C–D stretches of vinyl thiocyanate, deuterated, with 3 quanta

In vinyl thiocyanate (SMILES C=CSC#N), with the dihedral C–C–S–C near 155°, take 2 C–D bonds that share their C atom (with D in place of H), namely those of the CD₂ group, and no other motion. With Δrᵢ a bond's extension and Morse parameters a = 1.91 Å⁻¹, let xᵢ = aᵢΔrᵢ ∈ ℝ, pᵢ = −i∂/∂xᵢ and yᵢ = 1 − exp(−xᵢ). Masses, angles and B3LYP/def2-SVP force constants, rounded, give in cm⁻¹

H = 35.7(p₁² + p₂²) − 4.74p₁p₂ + 39000y₁² + 38700y₂² + 90y₁y₂.

With eigenvalues E₀ ≤ E₁ ≤ … counted by multiplicity, enclose the cluster E₆ to E₉, in which the bonds share 3 quanta. All claims are about this model, not about experiment.

Bounds, including derived ones and the highest Ritz value, are rounded outwards (lower ones down, upper ones up), and the fraction paid for each cross term is rounded up. Percentages come from the printed numbers.

Uncoupled, the Morse levels are 2359.915(v + ½) − 35.7(v + ½)² for bond 1 and 2350.821(v + ½) − 35.7(v + ½)² for bond 2. In products of those states the cluster's diagonal energies are 8989.0 for |30⟩; 9122.9 for |21⟩; 9113.8 for |12⟩; 8961.7 for |03⟩. Moving one quantum gives elements such as ⟨30|H|21⟩ = −120.9 and ⟨21|H|12⟩ = −139.8; for harmonic bonds 1 and 2 with a single quantum it would be −2.37·32.99 + 45/32.99 = −76.8, where 32.99 is the geometric mean of √(39000/35.7) and √(38700/35.7). The eigenvalues of this block are the usual local-mode estimate, and are not bounds.

To count levels, pay for each cross term out of its two squares (2|ab| ≤ a² + b²). That leaves 0.933 of the pᵢ² terms and 0.998 of the yᵢ² terms, so H is at least a sum of Morse oscillators with levels 2277.207(v + ½) − 33.3081(v + ½)² for bond 1 and 2268.432(v + ½) − 33.3081(v + ½)² for bond 2. It gives E₆ ≥ 8661.7, which is 184 too low. But it has just 10 states with at most 3 quanta, and the lowest of the others, |04⟩, proves E₁₀ ≥ 10663.7.

That is 1361 above the highest Ritz value in those 10 products, 9302.74, so Temple's inequality, with that Ritz vector's variance, gives E₉ ≥ 9280.19. For the other levels it would divide by spacings inside the cluster. Lehmann's method needs only the outer gap: if (H − λ)(H − 10663.7) is negative on a j-dimensional space, then E_(10−j) > λ. The table gives the distance between Lehmann's and Ritz's bounds before rounding (but with their floating-point margins), for three levels and for the widest in the cluster, which is also given relative to the cluster's spread of 450.

quanta in the basis | functions | E₀ | E₆ | E₉ | widest | widest/spread | time
≤ 3 | 10 | 0.0021 | 16 | 22 | 22 | 4.9% | 20 ms
≤ 5 | 21 | 2.0×10⁻⁵ | 2.8 | 0.75 | 2.8 | 0.62% | 40 ms
≤ 7 | 36 | 4.1×10⁻⁷ | 0.012 | 0.021 | 0.024 | 0.0053% | 40 ms
≤ 9 | 55 | 1.6×10⁻⁷ | 0.00053 | 0.00042 | 0.00055 | 0.00012% | 60 ms

The best enclosures are 2336.22106 ≤ E₀ ≤ 2336.22107 and the following. The last column is the Ritz state's weight on products with all quanta in one bond, uncertified.

level | enclosure | block's eigenvalue | which is | weight
E₆ | [8845.59237, 8845.59291] | 8850.92 | too high | 0.51
E₇ | [8928.74970, 8928.75023] | 8934.12 | too high | 0.87
E₈ | [9096.30589, 9096.30645] | 9101.81 | too high | 0.50
E₉ | [9295.57242, 9295.57286] | 9300.55 | too high | 0.12

The same calculation encloses the lower clusters. The lowest 2 levels of a cluster span [147.11, 147.12] with 1 quantum, [116.20, 116.21] with 2 and [83.156, 83.158] with 3. So for these C–D bonds the span provably shrinks from 1 to 3 quanta.

Gaps and ratios use the printed bounds unless stated. Intermediate decimals and uncertified values are each rounded from full precision.